Ground state of a quantum graph with two independent loops and seven Dirichlet ends

The wires are AB, AI, BC, CD, CF, DE, EG, EH, FG, FI, HJ, JK, AO, BO, DO, GO, HO, IO, JO of length 1. On each, the Hamiltonian is −d²/dx². At an end marked O, ψ = 0. At the vertices A to K, ψ is continuous and its outgoing slopes add up to zero. Bound the lowest level λ₁.

Bounds are rounded outwards (lower ones down, upper ones up), and the tabulated energies are rounded up. Gaps come from the printed bounds.

The total length is 19, and cutting JK would isolate a part from O, so rearrangement onto an interval with one free end gives λ₁ ≥ π²/1444 ≥ 0.00683.

The torsion function w solves −w″ = 1. Its vertex values, named after the vertices, obey Σ(own − neighbour's)/ℓ = Σℓ/2, summed over a vertex's wires, of lengths ℓ:

6A − 2B − 2I = 3
−2A + 6B − 2C = 3
−2B + 6C − 2D − 2F = 3
−2C + 6D − 2E = 3
−2D + 6E − 2G − 2H = 3
−2C + 6F − 2G − 2I = 3
−2E − 2F + 6G = 3
−2E + 6H − 2J = 3
−2A − 2F + 6I = 3
−2H + 6J − 2K = 3
−2J + 2K = 1

So (A, B, C, D, E, F, G, H, I, J, K) = (890, 993, 1405, 1133, 1310, 1405, 1133, 980, 993, 946, 1174)/456.

wire | ℓ | w, with x from the first end | maximum | ∫w | ∫w²
AB | 1 | 445/228 + 331x/456 − x²/2 | 2.215 at x = 331/456 | 2.1480 | 4.61966
AI | 1 | 445/228 + 331x/456 − x²/2 | 2.215 at x = 331/456 | 2.1480 | 4.61966
BC | 1 | 331/152 + 80x/57 − x²/2 | 3.081 at C | 2.7127 | 7.42826
CD | 1 | 1405/456 − 11x/114 − x²/2 | 3.081 at C | 2.8662 | 8.24630
CF | 1 | 1405/456 + x/2 − x²/2 | 3.206 at x = 1/2 | 3.1645 | 10.01528
DE | 1 | 1133/456 + 135x/152 − x²/2 | 2.879 at x = 135/152 | 2.7621 | 7.64293
EG | 1 | 655/228 + 17x/152 − x²/2 | 2.879 at x = 17/152 | 2.7621 | 7.64293
EH | 1 | 655/228 − 17x/76 − x²/2 | 2.873 at E | 2.5943 | 6.77542
FG | 1 | 1405/456 − 11x/114 − x²/2 | 3.081 at F | 2.8662 | 8.24630
FI | 1 | 1405/456 − 23x/57 − x²/2 | 3.081 at F | 2.7127 | 7.42826
HJ | 1 | 245/114 + 97x/228 − x²/2 | 2.240 at x = 97/228 | 2.1952 | 4.82065
JK | 1 | 473/228 + x − x²/2 | 2.575 at K | 2.4079 | 5.82018
AO | 1 | 445/228 − 331x/228 − x²/2 | 1.952 at A | 1.0592 | 1.44076
BO | 1 | 331/152 − 255x/152 − x²/2 | 2.178 at B | 1.1721 | 1.77050
DO | 1 | 1133/456 − 905x/456 − x²/2 | 2.485 at D | 1.3257 | 2.27321
GO | 1 | 1133/456 − 905x/456 − x²/2 | 2.485 at G | 1.3257 | 2.27321
HO | 1 | 245/114 − 94x/57 − x²/2 | 2.149 at H | 22/19 | 1.72700
IO | 1 | 331/152 − 255x/152 − x²/2 | 2.178 at I | 1.1721 | 1.77050
JO | 1 | 473/228 − 359x/228 − x²/2 | 2.075 at J | 1.1206 | 1.61582

For a positive function, the least value of −w″/w is a lower bound (Barta), so λ₁ ≥ 1/max w ≥ 0.3119. As a trial state, w gives λ₁ ≤ ∫w/∫w² ≈ 39.6732/96.1768, at most 0.4126.

Grounding one more vertex (ψ = 0 there) gives a lowest level of at most λ₂. The new torsion function peaks at 2.690 for A, 2.579 for B, 2.416 for C, 7/3 for D, 2.433 for E, 2.416 for F, 7/3 for G, 47/16 for H, 2.579 for I, 3.104 for J and 3.157 for K. With D grounded it has A = 5/3, B = 5/3, C = 11/6, E = 5/3, F = 7/3, G = 11/6, H = 5/3, I = 11/6, J = 11/6, K = 7/3 and peaks at F and at K, so Barta gives λ₂ ≥ 0.428.

The energy of w is 39.6732/96.1768 ≈ 0.4125, and its variance is 19/96.1768 − 0.4125² ≈ 0.0274. Temple's bound is 0.4125 − 0.0274/(0.428 − 0.4125), which leaves nothing. Each further step solves −v″ = w and replaces w by v. The table gives its energy and variance, and Temple's bound both with λ₂ ≥ 0.428 and with λ₂ ≥ 0.662, which an exact count of levels proves.

step | upper | variance | lower, with 0.428 | with 0.662 | smaller gap/upper | time so far
1 | 0.4126 | 0.0274 | no bound | 0.3027 | 27% | <1 ms
2 | 0.406368 | 0.000478 | 0.3842 | 0.4044 | 0.48% | 2 ms
3 | 0.405739 | 7.93×10⁻⁵ | 0.40217 | 0.40542 | 0.079% | 5 ms
4 | 0.4055852 | 2.193×10⁻⁵ | 0.404606 | 0.405499 | 0.021% | 9 ms